CO₃²⁹⁺ as a triangle with a tail: a lower bound from the local energy of a combination of Slater functions

An electron moves around these fixed nuclei, with positions (x, y, z) in bohr:
  1: charge 6 at (0.041, 0, 0)
  2: charge 8 at (−0.132, 0.1, 0)
  3: charge 8 at (−0.132, −0.1, 0)
  4: charge 8 at (0.246, 0, 0)
E is the ground-state energy. In atomic units, without the constant repulsion between the nuclei, H = −∇²/2 + V, where V is the sum over the nuclei of −(charge)/(distance from the nucleus). Write Δ for ∇².
A variational calculation with many Gaussians gives E ≈ −137.5 (computed). The task is to prove a lower bound without a basis set.

Terms that are alike share a coefficient, and are written as sums:
  Σ is over all the nuclei
  Σ_A is over nucleus 1
  Σ_B is over nuclei 2 and 3
  Σ_C is over nucleus 4
  Σ_K is over the pairs (1, 2) and (1, 3), 0.20 apart
  Σ_L is over the pair (1, 4), 0.21 apart
  Σ_M is over the pair (2, 3), 0.20 apart
  Σ_T is over the triple (1, 2, 3)
Inside a sum, a, b and d are the electron's distances from the first, second and third nucleus. So |∇a| = 1 and Δa = 2/a, and c = ∇a·∇b is the cosine of the angle between the directions to the two nuclei. Also r² = x² + y² + z².

For a positive function P, which may have cusps but no kink across a surface, the local energy of φ = P is
  W = Hφ/φ = V − ΔP/(2P).
For any state ψ, integration by parts gives ⟨ψ|H − W|ψ⟩ = ∫|∇ψ − ψ∇φ/φ|²/2 ≥ 0, so E ≥ inf W (Barta's inequality). If P is a linear combination of fixed functions, W ≥ a given bound is one linear constraint on the coefficients for each point, so the best bound comes from linear programs, and needs no integrals. Only a few constraints are active. Adding a multiple of f to P changes W at the rate ((V − W)f − Δf/2)/P. The sum of these rates, weighted by the active constraints' Lagrange multipliers, is the rate at which the best bound starts to change, so it gives the coefficient's sign. The exception is an f that outgrows P far away, as a negative coefficient would then make P negative. Limits are for ε → 0⁺. Where W diverges, the constraint is that its leading coefficient is not negative, and the rates are those of that coefficient. The rates use the printed coefficients. Multipliers and optimized values are only computed. The multipliers add up to 1, apart from those where W diverges, and negligible ones are left out. “Proved” means that P > 0 and W ≥ the bound were verified for all configurations by interval arithmetic on boxes, with 1/r as a coordinate far away, and with each pole bounded through its coefficient. Proved bounds are rounded down, and the gaps and their percentages come from the bounds and E as printed.

Far away, W tends to −k²/2 if P falls off as exp(−kr), so the bound can only approach E if k ≤ √(−2E) ≈ 16.6. Start with equal orbitals on all the nuclei, P = Σ(exp(−14a)). At a nucleus, W has a pole with coefficient 14/P minus the charge. For one nucleus of each kind:
  nucleus 1: P ≈ 1.179, coefficient 5.874
  nucleus 2: P ≈ 1.126, coefficient 4.433
  nucleus 4: P ≈ 1.065, coefficient 5.146
No pole is negative, and E ≥ −194 is proved, which leaves a gap of 57 to the computed E. W is lowest at (−0.08, 0, 0), 0.11 from nuclei 2 and 3, which is constraint (1).

Each new term comes from a scan of simple ones, with exponents and constants sized from the variational calculation. Every candidate in turn is added, with all the coefficients roughly optimized, and is set aside if that fails or makes them very large. One of the rest is picked by how close its bound comes to the computed E, with a penalty for a long formula. The other candidates shown are sampled afterwards, favouring those that gain, but leaving out any that beat it or nearly tie. Pairs of the candidates shown are tried too, though some may be skipped. A pair is kept only if it looks clearly better than those tried that include the term picked and have no tiny coefficient. The search also tries dropping a term that it added earlier. These tries are reported only when they are adopted.

Round 1. About 110 candidates are tried for a term βf, including these:
  f = Σ_T(exp(−4.7a − 4.7b − 4.7d)).
  f = Σ_K(exp(−7a − 7b)), Δf = Σ_K((−14/a − 14/b + 98 + 98c) exp(−7a − 7b)).
  f = Σ_K((a + b) exp(−7a − 7b)), Δf = Σ_K((2/a + 2/b − 56 − 14a/b − 14b/a + 98a + 98b − 28c + 98ac + 98bc) exp(−7a − 7b)). It outgrows P far away, so β ≥ 0.
  f = Σ_C(exp(−14a)), Δf = Σ_C((196 − 28/a) exp(−14a)).
  f = Σ_B(a² exp(−14a)), Δf = Σ_B((6 − 84a + 196a²) exp(−14a)). It outgrows P far away, so β ≥ 0.
  f = Σ_K((b − a) exp(−14b)), Δf = Σ_K((−2/a + 2/b − 56 + 28a/b − 196a + 196b + 28c) exp(−14b)).
  f = Σ_K((a − b)² exp(−7a − 7b)), Δf = Σ_K((4(a − b)/a − 14(a − b)²/a − 4(a − b)/b − 14(a − b)²/b + 4(1 − c) + 98(1 + c)(a − b)²) exp(−7a − 7b)).
With all the coefficients optimized again:
  f | rate at (1) | best β | bound
  Σ_T(exp(−4.7a − 4.7b − 4.7d)) | 32 | 1.4 | −163
  Σ_K(exp(−7a − 7b)) | 46 | 1.9 | −170
  Σ_K((a + b) exp(−7a − 7b)) | 4.5 | 6.1 | −181
  Σ_C(exp(−14a)) | −1.3 | −0.86 | −193
  Σ_B(a² exp(−14a)) | 0.14 | 30 | −191
  Σ_K((b − a) exp(−14b)) | 13 | 2.3 | −164
  Σ_K((a − b)² exp(−7a − 7b)) | −1.9 | −21 | −171
Keep Σ_T(exp(−4.7a − 4.7b − 4.7d)), so that P = Σ(exp(−14a)) + β Σ_T(exp(−4.7a − 4.7b − 4.7d)).
With β = 1.4, E ≥ −163 is proved, which leaves a gap of 26.
At the optimum, the active constraints are:
  (1) (0.14, 0, 0), 0.099 from nucleus 1: multiplier 0.84
  (2) (−0.09, 0, 0), 0.11 from nuclei 2 and 3: multiplier 0.16

Round 2. About 110 candidates are tried for a term γf, including these:
  f = Σ_K((a² − b²) exp(−20a)), Δf = Σ_K((−120a + 40b²/a + 400a² − 400b² + 80bc) exp(−20a)).
  f = Σ_K(exp(−7a − 7b)/(a + b)), Δf = Σ_K((−14/(a(a + b)) − 14/(b(a + b)) + 98(1 + c)/(a + b) − 2/(a(a + b)²) − 2/(b(a + b)²) + 28(1 + c)/(a + b)² + 4(1 + c)/(a + b)³) exp(−7a − 7b)).
  f = Σ_L((a − b) exp(−14a)), Δf = Σ_L((2/a − 2/b − 56 + 28b/a + 196a − 196b + 28c) exp(−14a)).
  f = Σ_L(exp(−7a − 7b)), Δf = Σ_L((−14/a − 14/b + 98 + 98c) exp(−7a − 7b)).
With all the coefficients optimized again:
  f | rates at (1), (2) | weighted sum | best γ | bound
  Σ_K((a² − b²) exp(−20a)) | −2.4, 1.1 | −1.8 | −5.5 | −159.6
  Σ_K(exp(−7a − 7b)/(a + b)) | −53, 83 | −31 | −0.016 | −162.5
  Σ_L((a − b) exp(−14a)) | 12, 0.85 | 10 | 2.3 | −151.3
  Σ_L(exp(−7a − 7b)) | 45, −3.4 | 37 | 2.4 | −148.9
Keep Σ_L(exp(−7a − 7b)), so that P = Σ(exp(−14a)) + β Σ_T(exp(−4.7a − 4.7b − 4.7d)) + γ Σ_L(exp(−7a − 7b)).
With γ = 2.4 and β = 8.8, E ≥ −149 is proved, which leaves a gap of 12.
At the optimum, the active constraints are:
  (1) (0.04, 0.14, 0), 0.14 from nucleus 1: multiplier 0.91
  (2) (−0.107, 0.125, 0), 0.035 from nucleus 2: multiplier 0.09

Round 3. About 110 candidates are tried for a term δf, including these:
  f = exp(−14√(0.05 + r²)), Δf = (196r²/(0.05 + r²) + 14r²/((0.05 + r²)√(0.05 + r²)) − 42/√(0.05 + r²)) exp(−14√(0.05 + r²)).
  f = Σ_A(a² exp(−20a)), Δf = Σ_A((6 − 120a + 400a²) exp(−20a)).
  f = z² exp(−14√(0.02 + r²))/(0.02 + r²), Δf = (2/(0.02 + r²) − 98z²/((0.02 + r²)√(0.02 + r²)) − 14z²/(0.02 + r²)² + 196r²z²/(0.02 + r²)² + 70r²z²/((0.02 + r²)²√(0.02 + r²)) + 8r²z²/(0.02 + r²)³) exp(−14√(0.02 + r²)).
  f = z² exp(−14√(0.05 + r²))/(0.05 + r²), Δf = (2/(0.05 + r²) − 98z²/((0.05 + r²)√(0.05 + r²)) − 14z²/(0.05 + r²)² + 196r²z²/(0.05 + r²)² + 70r²z²/((0.05 + r²)²√(0.05 + r²)) + 8r²z²/(0.05 + r²)³) exp(−14√(0.05 + r²)).
With all the coefficients optimized again:
  f | rates at (1), (2) | weighted sum | best δ | bound
  exp(−14√(0.05 + r²)) | 1.1, −1.5 | 0.87 | 3.6 | −146.6
  Σ_A(a² exp(−20a)) | 0.099, −0.058 | 0.085 | 70 | −145.3
  z² exp(−14√(0.02 + r²))/(0.02 + r²) | −1.5, −0.57 | −1.4 | −0.48 | −148.2
  z² exp(−14√(0.05 + r²))/(0.05 + r²) | −0.36, −0.15 | −0.34 | −2.3 | −148.1
Keep Σ_A(a² exp(−20a)), so that P = Σ(exp(−14a)) + β Σ_T(exp(−4.7a − 4.7b − 4.7d)) + γ Σ_L(exp(−7a − 7b)) + δ Σ_A(a² exp(−20a)).
With δ = 70, γ = 0.7 and β = 5, E ≥ −145.6 is proved, which leaves a gap of 8.1.

Round 4. So far k = 14. Try other values in P = Σ(exp(−ka)) + β Σ_T(exp(−ka/3 − kb/3 − kd/3)) + γ Σ_L(exp(−0.5ka − 0.5kb)) + δ Σ_A(a² exp(−20a)), with k/3 rounded up to two digits, optimizing the coefficients for each:
  k = 11: −164.6
  k = 13: −146.8
  k = 14: −145.3
  k = 15: −147.6
  k = 16: −155.1
So k stays at 14.

Round 5. About 110 candidates are tried for a term ηf, including these:
  f = Σ_L(ab exp(−10a − 10b)), Δf = Σ_L((2a/b + 2b/a − 20a(2 + c) − 20b(2 + c) + 2c + 200ab(1 + c)) exp(−10a − 10b)).
  f = Σ_M(exp(−7a − 7b)), Δf = Σ_M((−14/a − 14/b + 98 + 98c) exp(−7a − 7b)).
  f = Σ_K(exp(−2.8a − 11.2b)), Δf = Σ_K((−5.6/a − 22.4/b + 7.84(17 + 8c)) exp(−2.8a − 11.2b)).
  f = Σ_K((a + b) exp(−7a − 7b)). It outgrows P far away, so η ≥ 0.
  f = Σ_C(a² exp(−14a)), Δf = Σ_C((6 − 84a + 196a²) exp(−14a)). It outgrows P far away, so η ≥ 0.
  f = Σ_K(exp(−14a)/(0.1 + b)), Δf = Σ_K((−28/(a(0.1 + b)) + 196/(0.1 + b) − 2/(b(0.1 + b)²) + 28c/(0.1 + b)² + 2/(0.1 + b)³) exp(−14a)).
With all the coefficients optimized again:
  f | best η | bound
  Σ_L(ab exp(−10a − 10b)) | −44 | −144.8
  Σ_M(exp(−7a − 7b)) | −0.24 | −145.1
  Σ_K(exp(−2.8a − 11.2b)) | 0.62 | −143.8
  Σ_K((a + b) exp(−7a − 7b)) | no gain (meaning under about 1% of what is left to gain)
  Σ_C(a² exp(−14a)) | no gain
  Σ_K(exp(−14a)/(0.1 + b)) | −0.021 | −145.1
Keep Σ_K(exp(−2.8a − 11.2b)), so that P = Σ(exp(−14a)) + β Σ_T(exp(−4.7a − 4.7b − 4.7d)) + γ Σ_L(exp(−7a − 7b)) + δ Σ_A(a² exp(−20a)) + η Σ_K(exp(−2.8a − 11.2b)).
With η = 0.6, δ = 60, γ = 2 and β = 7.4, E ≥ −143.9 is proved, which leaves a gap of 6.4.

In all, P = Σ(exp(−14a)) + 7.4 Σ_T(exp(−4.7a − 4.7b − 4.7d)) + 2 Σ_L(exp(−7a − 7b)) + 60 Σ_A(a² exp(−20a)) + 0.6 Σ_K(exp(−2.8a − 11.2b))
gives E ≥ −143.9. The gap is 4.7% of the binding energy, −E.